Three-index conditions on a few orbitals: H₃NNH₂⁺ with N1–N2 at 2.4 Å, (8e, 8o)

The model geometry is Cs, with these bond lengths in Å: N1–N2 1.42; N1–H1, N1–H2 1.02; N2–H3, N2–H4 1.03; N2–H5 1.03. Angles: H5–N2–N1 117°, H3–N2–N1 109°, H1–N1–N2 110°. Dihedrals: H5–N2–N1–H1 −62°, H3–N2–N1–H1 61°, H4–N2–N1–H1 175°. From there N1–N2 is set to 2.4 Å, the pieces moving rigidly. H is the Coulomb Hamiltonian of 8 electrons in the 8 natural orbitals of a ¹A′ CASSCF/def2-SVP solution, with 5 inner orbitals (4 a′, 1 a″) kept full. This finite model is defined by its integrals in double precision, and its lower bounds say nothing about the continuum.

Orbitals (Cs labels; main atomic weights):
1 (a′): σ(N2–H5); N2 2p 52%, H5 1s 33%
2 (a′): σ(N1–H1, N1–H2); N1 2p 51%, H1/H2 1s 32%
3 (a″): σ(N1–H1, N1–H2); N1 2p 62%, H1/H2 1s 37%
4 (a′): σ(N1–N2); N2 2p 54%, N1 2p 37%
5 (a′): σ*(N1–N2); N1 2p 62%, N2 2p 30%
6 (a′): σ*(N1–H1, N1–H2); H1/H2 1s 56%, N1 2s 19%, non-valence 11%
7 (a″): σ*(N1–H1, N1–H2); H1/H2 1s 59%, N1 2p 33%
8 (a′): σ*(N2–H5); H5 1s 61%, N2 2p 25%

The determinant Φ with occupations |22220000⟩ lies at −111.2738 hartree. E is H's lowest singlet eigenvalue, in millihartree (mEh) from there, and −E will be called the correlation energy. On which orbitals must T1 and T2′ be imposed to mend the DQG lower bound?

Energy bounds are rounded outwards (lower ones down, upper ones up). The gaps and percentages that follow come from the printed numbers.

⟨H⟩ is linear in the one- and two-electron density matrices (the moments), so its minimum under conditions that every state obeys is a lower bound, here certified in interval arithmetic. The minimizing moments are called the optimum. With annihilators a, occupations n = a†a and their total N, ⟨B†B⟩ ≥ 0 for any linear combination B of monomials aa (D), a†a† (Q) or a†a (G). For aaa (T1) or a†aa (T2), the three-electron terms cancel in ⟨B†B + BB†⟩ ≥ 0. T2′ is ⟨B†B + CC†⟩ ≥ 0, where C is of type a†aa and B adds single annihilators to it. The moments are spin-invariant, and obey the sum rules ⟨X(N − 8)⟩ = ⟨XS_z⟩ = 0 for X = 1 or a†a.

Full CI (924 ¹A′ functions) gives a state Ψ with the leading weights |22220000⟩ 0.831, |22202000⟩ 0.133, |02220002⟩ 0.0067, |21120110⟩ 0.0066, |22020020⟩ 0.0039, |20220200⟩ 0.0038 and occupations 1.980, 1.978, 1.978, 1.717, 0.284, 0.023, 0.021, 0.020. Ψ proves E ≤ −159.361 and is numerically exact, so a lower bound's gap to that is its own slack. DQG gives E ≥ −169.43 in 0.7 s, a gap of 10.069 mEh, or 6.3% of the correlation energy.

Restricted to k orbitals, T1 and T2′ are matrices with one row for each operator, or k(2k² − k + 1) spin-adapted rows. The DQG optimum, with (uncertified) occupations 1.976, 1.973, 1.975, 1.720, 0.282, 0.026, 0.024, 0.024, violates them by over 10⁻⁵ on 7 of the 28 pairs, 48 of the 56 triples and 70 of the 70 quadruples of orbitals. An eigenvalue is the least value of a condition's mean square over B with coefficients of norm 1. Each line below adds the conditions on one of the most violated sets to DQG, or on all sets of a size at once, as separate matrices.
orbitals | rows | lowest eigenvalue | E ≥ | DQG gap closed
{1,2} | 14 | −0.0040 | −169.39 | 0.4%
{4,8} | 14 | −0.0016 | −169.39 | 0.4%
{1,4,8} | 48 | −0.0077 | −167.63 | 18%
{1,5,8} | 48 | −0.0073 | −167.72 | 17%
{2,4,6} | 48 | −0.0051 | −169.18 | 2.5%
{1,4,5,8} | 116 | −0.0080 | −166.64 | 28%
{1,2,4,8} | 116 | −0.0078 | −167.44 | 20%
{1,4,6,8} | 116 | −0.0077 | −167.56 | 19%
{1,3,4,8} | 116 | −0.0077 | −167.62 | 18%
all pairs | 392 | – | −169.34 | 0.9%
all triples | 2688 | – | −166.67 | 27%
all quadruples | 8120 | – | −163.28 | 61%

Now grow the best of those quadruples, 1 [σ(N2–H5)], 4 [σ(N1–N2)], 5 [σ*(N1–N2)] and 8 [σ*(N2–H5)], by adding each time the orbital that exposes the lowest eigenvalue. The DQG optimum violates T1 on the set. For B = a₈↑a₄↑a₁↑ (braces are anticommutators), {B†, B} = n₁↑n₄↑n₈↑ + (1−n₁↑)(1−n₄↑)(1−n₈↑) = 1 − n₁↑ − n₄↑ − n₈↑ + n₁↑n₄↑ + n₁↑n₈↑ + n₄↑n₈↑ has the rounded mean 0.000 in Ψ, but −0.007 in that optimum.
The DQG optimum violates T2′ on the set. For B = a†₅↓a₈↑a₁↑, {B†, B} = n₁↑(1−n₅↓)n₈↑ + (1−n₁↑)n₅↓(1−n₈↑) = n₅↓ − n₁↑n₅↓ + n₁↑n₈↑ − n₅↓n₈↑ has the rounded mean 0.000 in Ψ, but −0.007 in that optimum. With 116 rows on {1,4,5,8} (1 s), E ≥ −166.64: 28% of the DQG gap is closed.

Adding orbital 2, 3, 6 or 7 would expose an eigenvalue of −0.0041, −0.0018, −0.0047 or −0.0016, so 6 [σ*(N1–H1, N1–H2)] is next. The previous optimum violates T1 on the enlarged set. For B = a₈↑a₆↓a₁↑, {B†, B} = n₁↑n₆↓n₈↑ + (1−n₁↑)(1−n₆↓)(1−n₈↑) = 1 − n₁↑ − n₆↓ − n₈↑ + n₁↑n₆↓ + n₁↑n₈↑ + n₆↓n₈↑ has the mean 0.0005 in Ψ, but −0.0004 in that optimum.
The previous optimum violates T2′ on the enlarged set. Take B₁ = a†₄↑a₆↑a₅↑, B₂ = a†₅↓a₆↑a₄↓ and B₃ = a†₆↓a₅↑a₄↓.
rounded mean of | Ψ | optimum
{B₁†, B₁} = (1−n₄↑)n₅↑n₆↑ + n₄↑(1−n₅↑)(1−n₆↑) = n₄↑ − n₄↑n₅↑ − n₄↑n₆↑ + n₅↑n₆↑ | 0.8495 | 0.8524
{B₂†, B₂} = n₄↓(1−n₅↓)n₆↑ + (1−n₄↓)n₅↓(1−n₆↑) | 0.1468 | 0.1433
{B₃†, B₃} = n₄↓n₅↑(1−n₆↓) + (1−n₄↓)(1−n₅↑)n₆↓ | 0.0025 | −0.0001
{B₁†, B₂} = [n₆↑ + (1−n₆↑)]a†₅↑a†₅↓a₄↓a₄↑ = a†₅↑a†₅↓a₄↓a₄↑ | −0.3422 | −0.3429
{B₁†, B₃} = −[n₅↑ + (1−n₅↑)]a†₆↑a†₆↓a₄↓a₄↑ = −a†₆↑a†₆↓a₄↓a₄↑ | 0.0016 | −0.0212
{B₂†, B₃} = −[n₄↓ + (1−n₄↓)]a†₆↑a†₆↓a₅↓a₅↑ = −a†₆↑a†₆↓a₅↓a₅↑ | −0.0019 | 0.0047
The last column's −0.0001 for B₃ is already impossible, and the cross terms make it worse. For B = B₁ + 2B₂ + 4B₃, ⟨B†B + BB†⟩ = 0.8524 + 4×0.1433 − 16×0.0001 − 4×0.3429 − 8×0.0212 + 16×0.0047 = −0.0420, against 0.0903 in Ψ. With 230 rows on {1,4,5,6,8} (1.1 s), E ≥ −166.07: 33% of the DQG gap is closed.

Adding orbital 2, 3 or 7 would expose an eigenvalue of −0.0087, −0.0015 or −0.0027, so 2 [σ(N1–H1, N1–H2)] is next. The previous optimum violates T1 on the enlarged set. Take B₁ = a₆↑a₅↓a₅↑ and B₂ = a₆↑a₂↓a₂↑.
rounded mean of | Ψ | optimum
{B₁†, B₁} = n₅↑n₅↓n₆↑ + (1−n₅↑)(1−n₅↓)(1−n₆↑) = 1 − n₅↑ − n₅↓ − n₆↑ + n₅↑n₅↓ + n₅↑n₆↑ + n₅↓n₆↑ | 0.8477 | 0.8523
{B₂†, B₂} = n₂↑n₂↓n₆↑ + (1−n₂↑)(1−n₂↓)(1−n₆↑) | 0.0020 | 0.0004
{B₁†, B₂} = [n₆↑ + (1−n₆↑)]a†₅↑a†₅↓a₂↓a₂↑ = a†₅↑a†₅↓a₂↓a₂↑ | −0.0169 | −0.0409
In the last column the cross term's size exceeds the Cauchy–Schwarz limit √(0.8523×0.0004) = 0.0185. For B = B₁ + 14B₂, ⟨B†B + BB†⟩ = 0.8523 + 196×0.0004 − 28×0.0409 = −0.2145, against 0.7665 in Ψ.
The previous optimum violates T2′ on the enlarged set. Take B₁ = a†₂↓a₆↑a₄↑ and B₂ = a†₄↓a₆↑a₂↑.
rounded mean of | Ψ | optimum
{B₁†, B₁} = (1−n₂↓)n₄↑n₆↑ + n₂↓(1−n₄↑)(1−n₆↑) = n₂↓ − n₂↓n₄↑ − n₂↓n₆↑ + n₄↑n₆↑ | 0.1430 | 0.1411
{B₂†, B₂} = n₂↑(1−n₄↓)n₆↑ + (1−n₂↑)n₄↓(1−n₆↑) | 0.0020 | 0.0006
{B₁†, B₂} = −[n₆↑ + (1−n₆↑)]a†₄↑a†₄↓a₂↓a₂↑ = −a†₄↑a†₄↓a₂↓a₂↑ | −0.0068 | −0.0150
In the last column the cross term's size exceeds the Cauchy–Schwarz limit √(0.1411×0.0006) = 0.0092. For B = B₁ + 7B₂, ⟨B†B + BB†⟩ = 0.1411 + 49×0.0006 − 14×0.0150 = −0.0395, against 0.1458 in Ψ. With 402 rows on {1,2,4,5,6,8} (3.3 s), E ≥ −163.62: 58% of the DQG gap is closed.

Adding orbital 3 or 7 would expose an eigenvalue of −0.0022 or −0.0019, so 3 [σ(N1–H1, N1–H2)] is next. With 644 rows on {1,2,3,4,5,6,8} (4.7 s), E ≥ −162.83: 66% of the DQG gap is closed.

Orbital 7 [σ*(N1–H1, N1–H2)] comes last. With 968 rows on {1,2,3,4,5,6,7,8} (8.7 s), E ≥ −159.613: 97% of the DQG gap is closed, and 0.252 mEh (0.16% of the correlation energy) is left.

So 6 of the 8 orbitals, with 42% of the rows, bring 59% of what all 8 gain.